Blume–Emery–Griffiths model on the fcc lattice, with J₁, J₂, J₃, J₄, K₁ and D

The infinite fcc lattice consists of the integer points (x, y, z) with x + y + z even, with metric R² = x² + y² + z². Each site has a spin S = 0 or ±1, and H = Σ J SᵢSⱼ + Σ K Sᵢ²Sⱼ² + Σ D Sᵢ², counting each pair once, with couplings labelled by symmetry class.

class | R² | example | pairs per site
1 | 2 | (0,0,0) to (1,1,0) | 6
2 | 4 | (0,0,0) to (2,0,0) | 3
3 | 6 | (0,0,0) to (2,1,1) | 12
4 | 8 | (0,0,0) to (2,2,0) | 6

Bound the ground-state energy per site, E₀, for (J₁, J₂, J₃, J₄, K₁, D) = (−6, −2, 4, 3, −2, 2), (4, −1, −1, 1, 4, 2) and (3, 1, −1, −1, 1, −2).

With spatial averages Q = ⟨S²⟩, C = ⟨SᵢSⱼ⟩ and X = ⟨Sᵢ²Sⱼ²⟩, the energy per site is E = 6J₁C₁ + 3J₂C₂ + 12J₃C₃ + 6J₄C₄ + 6K₁X₁ + DQ. An inequality that holds in every state of a small cluster can be averaged over all the cluster's symmetry images. That makes it a linear constraint on these moments in any configuration, periodic or not. Below, a, b, c, … are the values on a cluster's sites, in order, and brackets give the classes of their pairs. Each step adds a constraint that the last optimum violates, and minimizes E again. The steps were picked from a wider search, with the final certificate known.

For (−6, −2, 4, 3, −2, 2), E = 2Q − 36C₁ − 6C₂ + 48C₃ + 18C₄ − 12X₁. Term by term, E ≥ −120 at the moments (Q, C₁, C₂, C₃, C₄, X₁) = (0, 1, 1, −1, −1, 1).
On the pair a (0,0,0), b (1,1,0) [in class 1], the integer N = b−a has ⟨N⟩ = 0 and ⟨N²⟩ = 2Q − 2C₁, so N(N−1) ≥ 0 gives L₁ = Q − C₁ ≥ 0. It was −1 at the last optimum; now linear programming gives E ≥ −118 at (1, 1, 1, −1, −1, 1).
On the straight row a (0,0,0), b (1,1,0), c (2,2,0) [ab, bc in class 1; ac in 4], (2b−a−c)(2b−a−c−1) ≥ 0 gives L₂ = 3Q − 4C₁ + C₄ ≥ 0. It was −2; now E ≥ −100 at (1, 1/2, 1, −1, −1, 1).
On (0,0,0), (2,0,0), (0,2,0) [ab, ac in 2; bc in 4], (b+c−2a)(b+c−2a−1) ≥ 0 gives L₃ = 3Q − 4C₂ + C₄ ≥ 0. It was −2; now E ≥ −97 at (1, 1/2, 1/2, −1, −1, 1).
On (1,2,−1), (0,0,0), (2,1,1) [all pairs in class 3], ab + ac + bc ≥ −1 in all 3³ states, so L₄ = 1 + 3C₃ ≥ 0. It was −2; now E ≥ −65 at (1, 1/2, 1/2, −1/3, −1, 1).
On the sites of L₂, a² + 2b² + c² − 2ab + 2ac − 2bc − a²b² − b²c² ≥ 0 in all 3³ states, so L₅ = 2Q − 2C₁ + C₄ − X₁ ≥ 0. It was −1; now E ≥ −53 at (1, 1/2, 1/2, −1/3, −1, 0).
On the sites of L₁, −a² − b² + a²b² ≥ −1 in all 3² states, so L₆ = 1 − 2Q + X₁ ≥ 0. It was −1; now E ≥ −50 at (1, 1, 1, −1/3, 1, 1).
On (0,0,0), (2,0,0), (0,1,1) [ac in 1; ab in 2; bc in 3], a² + c² − ab − ac + bc − a²c² ≥ 0 in all 3³ states, so L₇ = 2Q − C₁ − C₂ + C₃ − X₁ ≥ 0. It was −4/3; now E ≥ −142/3 at (1, 1/9, 5/9, −1/3, −7/9, 1).
On (2,0,0), (0,2,0), (0,0,2) [all pairs in class 4], ab + ac + bc ≥ −1 in all 3³ states, so L₈ = 1 + 3C₄ ≥ 0. It was −4/3; now E ≥ −46 at (1, 1/3, 1/3, −1/3, −1/3, 1).
The certificate is E + 46 = 14L₄ + 15L₅ + 9L₆ + 6L₇ + L₈ + 22(1 − Q), in which no term is negative. From above, a search of periodic cells suggests S = −1 where z ≡ 0, 1 mod 4; otherwise S = +1 (4-site cell). Per cell SᵢSⱼ sums to 8 over 24, 4 over 12, −16 over 48 and −8 over 24 pairs, which matches the optimum, so E₀ = −46.
Relative to the ordering energy (a uniformly random configuration’s energy minus this one’s), −4 + 46 = 42, the gap went 176%, 171%, 129%, 121%, 45%, 17%, 9.5%, 3.2%, 0, and dropping one constraint reopens it to 67% (L₄), 24% (L₅), 14% (L₆), 9.5% (L₇) or 3.2% (L₈). For general couplings the multipliers are J₂ + 4J₃ on L₄, (3J₂ − 6J₁)/2 on L₅, (12K₁ − 6J₁ − 3J₂)/2 on L₆, −3J₂ on L₇, (2J₁ − J₂ + 4J₄)/2 on L₈ and −12K₁ − D on (1 − Q). Varying J₂ alone, the proof holds for −12 ≤ J₂ ≤ 0.

For (4, −1, −1, 1, 4, 2), E = 2Q + 24C₁ − 3C₂ − 12C₃ + 6C₄ + 24X₁. With L₁ to L₈, E ≥ −303/8 at (1/2, −1, 7/24, 1, −1/3, 0).
On (0,0,0), (2,1,1) [in class 3], (a−b)(a−b−1) ≥ 0 gives L₉ = Q − C₃ ≥ 0. It was −1/2; now E ≥ −255/8 at (1/2, −1, 7/24, 1/2, −1/3, 0).
On the sites of L₁, ab + a²b² ≥ 0 in all 3² states, so L₁₀ = C₁ + X₁ ≥ 0. It was −1; now E ≥ −14 at (1, −1, 2/3, 1, −1/3, 1).
On the rectangle a (0,0,0), b (2,0,0), c (0,1,1), d (2,1,1) [ac, bd in 1; ab, cd in 2; ad, bc in 3], N = b+d−a−c has ⟨N⟩ = 0 and ⟨N²⟩ = 4Q + 4C₁ − 4C₂ − 4C₃, so N(N−1) ≥ 0 gives L₁₁ = Q + C₁ − C₂ − C₃ ≥ 0. It was −5/3; now E ≥ −9 at (1, −1, −1, 1, −1/3, 1).
On the tetrahedron a (0,−1,−1), b (2,0,0), c (1,1,0), d (1,0,1), add these lines, whose means follow the arrows:
  2a² → 2Q
  bc + bd + cd → 3C₁
  −2(ab + ac + ad) → −6C₃
  b²c² + b²d² + c²d² → 3X₁
Over 3⁴ states the least sum is 0, so L₁₂ = 2Q + 3C₁ − 6C₃ + 3X₁ ≥ 0. It was −4; now E ≥ −99/25 at (13/25, −1/25, 23/75, 13/75, −1/3, 1/25).
On (0,0,0), (1,1,0), (1,0,1) [all pairs in class 1], −a² − b² − c² + a²b² + a²c² + b²c² ≥ −1 in all 3³ states, so L₁₃ = 1 − 3Q + 3X₁ ≥ 0. It was −11/25; now E ≥ −11/3 at (2/3, −1/3, 1/9, 2/9, −1/3, 1/3).
On the regular tetrahedron a (0,0,0), b (2,2,0), c (2,0,2), d (0,2,2), add:
  a² + b² + c² + d² → 4Q
  2(ab + ac + ad + bc + bd + cd) → 12C₄
Over 3⁴ states the least sum is 0, so L₁₄ = Q + 3C₄ ≥ 0. It was −1/3; now E ≥ −3 at (2/3, −1/3, 1/9, 2/9, −2/9, 1/3).
On the regular tetrahedron a (0,0,0), b (1,1,0), c (1,0,1), d (0,1,1), add:
  a² + b² + c² + d² → 4Q
  2(ab + ac + ad + bc + bd + cd) → 12C₁
Over 3⁴ states the least sum is 0, so L₁₅ = Q + 3C₁ ≥ 0. It was −1/3; now E ≥ −5/2 at (1/2, −1/6, 1/6, 1/6, −1/6, 1/6).
The certificate is E + 5/2 = 12L₁₀ + 3L₁₁ + (3/2)L₁₂ + (5/2)L₁₃ + 2L₁₄ + (3/2)L₁₅. Take S = −1 where 2x + z ≡ 0 mod 4; S = +1 for 2; otherwise S = 0 (4-site cell). Per cell SᵢSⱼ sums to −4 over 24, 2 over 12, 8 over 48 and −4 over 24 pairs, which matches the optimum, so E₀ = −5/2.
Relative to the ordering energy, 12 + 5/2 = 29/2, the gap went 244%, 203%, 79%, 45%, 10%, 8.0%, 3.4%, 0, and dropping one constraint reopens it to 9.2% (L₁₀), 3.4% (L₁₁), 21% (L₁₂), 3.4% (L₁₃), 6.9% (L₁₄) or 3.4% (L₁₅). The simpler choice of S = 0 everywhere has moments (0, 0, 0, 0, 0, 0), so the certificate's nonzero term is L₁₃ = 1, and it lies (5/2)·1 = 5/2 above the lower bound.

For (3, 1, −1, −1, 1, −2), E = −2Q + 18C₁ + 3C₂ − 12C₃ − 6C₄ + 6X₁. With L₁ to L₁₅, E ≥ −19 at (1, −1/3, −1, 2/3, 1, 1).
On (0,0,0), (2,0,0), (1,2,1) [ab in 2; ac, bc in 3], (a+b−2c)(a+b−2c−1) ≥ 0 gives L₁₆ = 3Q + C₂ − 4C₃ ≥ 0. It was −2/3; now E ≥ −17 at (1, −1/3, −1, 1/2, 1, 1).
On (0,0,0), (2,2,0), (1,0,1) [ac in 1; bc in 3; ab in 4], (a−2b+c)(a−2b+c−1) ≥ 0 gives L₁₇ = 3Q + C₁ − 2C₃ − 2C₄ ≥ 0. It was −1/3; now E ≥ −16 at (1, −1/3, −1, 1/2, 5/6, 1).
On the square a (1,−1,0), b (0,0,0), c (2,0,0), d (1,1,0), add:
  a² + b² + c² + d² → 4Q
  2(ab + ac + bd + cd) → 8C₁
  2(ad + bc) → 4C₂
Over 3⁴ states the least sum is 0, so L₁₈ = Q + 2C₁ + C₂ ≥ 0. It was −2/3; now E ≥ −15 at (1, −1/3, −1/3, 2/3, 2/3, 1).
On the octahedron a (1,0,−1), b (0,1,−1), c (0,0,0), d (2,2,0), e (2,1,1), f (1,2,1) [ab, ac, bc, de, df, ef in 1; ad, ae, bd, bf, ce, cf in 3; af, be, cd in 4], N = a+b+c−d−e−f has ⟨N⟩ = 0 and ⟨N²⟩ = 6Q + 12C₁ − 12C₃ − 6C₄, so N(N−1) ≥ 0 gives L₁₉ = Q + 2C₁ − 2C₃ − C₄ ≥ 0. It was −5/3; now E ≥ −16/3 at (2/3, −2/9, −2/9, 2/9, −2/9, 1/3).
On the sites of L₁₅, add:
  −2(a² + b² + c² + d²) → −8Q
  a²b² + a²c² + a²d² + b²c² + b²d² + c²d² → 6X₁
Over 3⁴ states the least sum is −3, so L₂₀ = 3 − 8Q + 6X₁ ≥ 0. It was −1/3; now E ≥ −21/4 at (3/4, −1/4, −1/4, 1/4, −1/4, 1/2).
The certificate is E + 21/4 = (9/2)L₆ + 3L₁₈ + 6L₁₉ + (1/4)L₂₀. Take S = 0 at (0,0,0), (0,0,2); S = −1 at (1,1,0), (1,0,1), (0,1,3); otherwise S = +1, with periods (2,2,0), (2,0,2), (0,2,2) (8-site cell). Per cell SᵢSⱼ sums to 0 over 48, −18 over 24, 0 over 96 and 36 over 48 pairs, and the moments are (3/4, 0, −3/4, 0, 3/4, 1/2), so E₀ = −21/4.
Relative to the ordering energy, 4/3 + 21/4 = 79/12, the gap went 209%, 178%, 163%, 148%, 1.3%, 0, and dropping one constraint reopens it to 11% (L₆), 34% (L₁₈), 148% (L₁₉) or 1.3% (L₂₀). The simpler choice of S = −1 where x + y − z ≡ 0 mod 4; otherwise S = +1 (2-site cell) has moments (1, 0, −1, 0, 1, 1), so the certificate's nonzero term is L₂₀ = 1, and it lies (1/4)·1 = 1/4 above the lower bound.

The searches whose results were kept took 1 s.